A donor in a square quantum well in a strong magnetic field

A unit charge sits at the origin, and the electron is kept to 0 < z < 1 by hard walls, with no image forces. In effective atomic units the nonrelativistic electron has H = ½(p + A)² − 100 − 1/r, with A = 100(−y, x, 0), so B = 200, and the lowest Landau level is at 0. In the 3D continuum, enclose E, the second level with L_z = 0.

Bounds, including those on constants and percentages, are rounded outwards (lower ones down, upper ones up), as are the least and greatest depths. Gaps and percentages come from the printed numbers.

Since 1/r ≤ 1/z, one-dimensional hydrogen gives E ≥ −1/8. Binding is measured from the empty well's second level, 2π² ≈ 19.73921.

The Landau level n costs 200n. Let Vₙ(z) be the attraction's element between levels 0 and n. A unit charge at the origin has V₀ = 10·g, with ζ = 10·|z| and g = √π exp(ζ²) erfc ζ. That peaks at √(100π) ≤ 17.8, where (Vₙ/V₀)² = 1/4, 9/64 and 25/256 for n = 1, 2, 3, and falls as 1/|z| − 0.005/|z|³. On n ≥ 1, a computed matrix norm gives 1/r ≤ 1.61n√B, so the attraction and E use at most 1.61/√200 + 19.740/200 ≤ 0.22 of those levels' cost. Completing the square on them puts E between the second levels of the 1D wells V₀ and
  W = V₀ + Y/0.78,  Y = Σ Vₙχₙ over all n ≥ 1.
Freezing z gives χₙ = Vₙ/(200n), and Schur's test allows the smoothed χₙ = (200n + ½p_z²)⁻¹Vₙ, taken on the whole line. The table's Y is summed from unrounded Vₙ.
z | axial attraction | V₀ | V₁ | V₂ | frozen Y | smoothed Y
0 | ∞ | 17.7 | 8.86 | 6.6 | 0.69 | 0.35
0.025 | 40.0 | 13.7 | 5.18 | 3.2 | 0.18 | 0.14
0.05 | 20.0 | 10.9 | 3.18 | 1.7 | 0.060 | 0.064
0.1 | 10.0 | 7.58 | 1.37 | 0.50 | 0.010 | 0.014
0.2 | 5.00 | 4.53 | 0.370 | 0.072 | 7.0e-4 | 0.0011
0.5 | 2.00 | 1.96 | 0.0358 | 0.0018 | 6.4e-6 | 7.4e-6

The nodes of u″ = −q²u, q² = 2(depth + ε), count the levels below ε. Take ε = 16.67 with the frozen W's greatest depth in each step, and ε = 17.18 with V₀'s least. Start from u(0) = 0, and carry q and u′/u unrounded.
z | greatest | q | final u′/u | least | q | final u′/u
0 to 0.06 | 18.7 | 8.41 | 15.2 | 10 | 7.37 | 15.6
0.06 to 0.09 | 10.2 | 7.33 | 9.28 | 8.07 | 7.11 | 9.52
0.09 to 0.11 | 8.12 | 7.04 | 6.98 | 7.1 | 6.97 | 7.17
0.11 to 0.14 | 7.14 | 6.90 | 4.56 | 5.99 | 6.81 | 4.73
0.14 to 0.17 | 6.02 | 6.74 | 2.79 | 5.16 | 6.68 | 2.94
0.17 to 0.2 | 5.19 | 6.61 | 1.35 | 4.51 | 6.59 | 1.49
0.2 to 0.23 | 4.54 | 6.51 | 0.0575 | 4.01 | 6.51 | 0.195
0.23 to 0.26 | 4.03 | 6.43 | −1.20 | 3.6 | 6.45 | −1.06
0.26 to 0.3 | 3.62 | 6.37 | −3.00 | 3.16 | 6.38 | −2.85
0.3 to 0.34 | 3.18 | 6.30 | −5.27 | 2.82 | 6.32 | −5.07
0.34 to 0.43 | 2.84 | 6.25 | −19.7 | 2.26 | 6.24 | −18.4
0.43 to 0.62 | 2.28 | 6.16 | 5.23 (after a node) | 1.59 | 6.13 | 5.46 (after a node)
0.62 to 0.71 | 1.6 | 6.04 | 1.03 | 1.39 | 6.09 | 1.12
0.71 to 0.8 | 1.4 | 6.01 | −2.34 | 1.23 | 6.07 | −2.31
0.8 to 1 | 1.25 | 5.99 | −4980 | 0.995 | 6.03 | 13700 (after a node)
With 1 and 2 nodes, 16.67 ≤ E ≤ 17.18.

With fine steps, and χ₁ to χ_N smoothed and used in the trial f(z)(|0⟩ + Σχₙ|n⟩):
N | lower | upper | gap/binding | seconds
0 | 16.9615 | 16.9636 | 0.076% | 0.08
1 | 16.9611 | 16.9634 | 0.083% | 0.09
Relative gaps use the electron's binding energy at the best upper bound, 2.77581. The adiabatic approximation, which keeps V₀ alone, has its level between 16.9633 and 16.9636. So the fine steps account for a gap of at most 0.011%, and that approximation misses at most 0.076% of the binding. The binding energy is overstated 7.2 times by 1/r ≤ 1/z.

The adiabatic state has ⟨V₀⟩ ≈ 2.78, ⟨z⟩ ≈ 0.50 and √⟨z²⟩ ≈ 0.571 (uncertified), and rms distance from the axis √(2/200) ≈ 0.100.

Varying L_z:
L_z | lower | upper
0 | 16.9611 | 16.9634
−1 | 17.17824 | 17.17908
−2 | 17.33061 | 17.33112
−3 | 17.44836 | 17.44872
−4 | 17.54426 | 17.54455
−5 | 17.62504 | 17.62528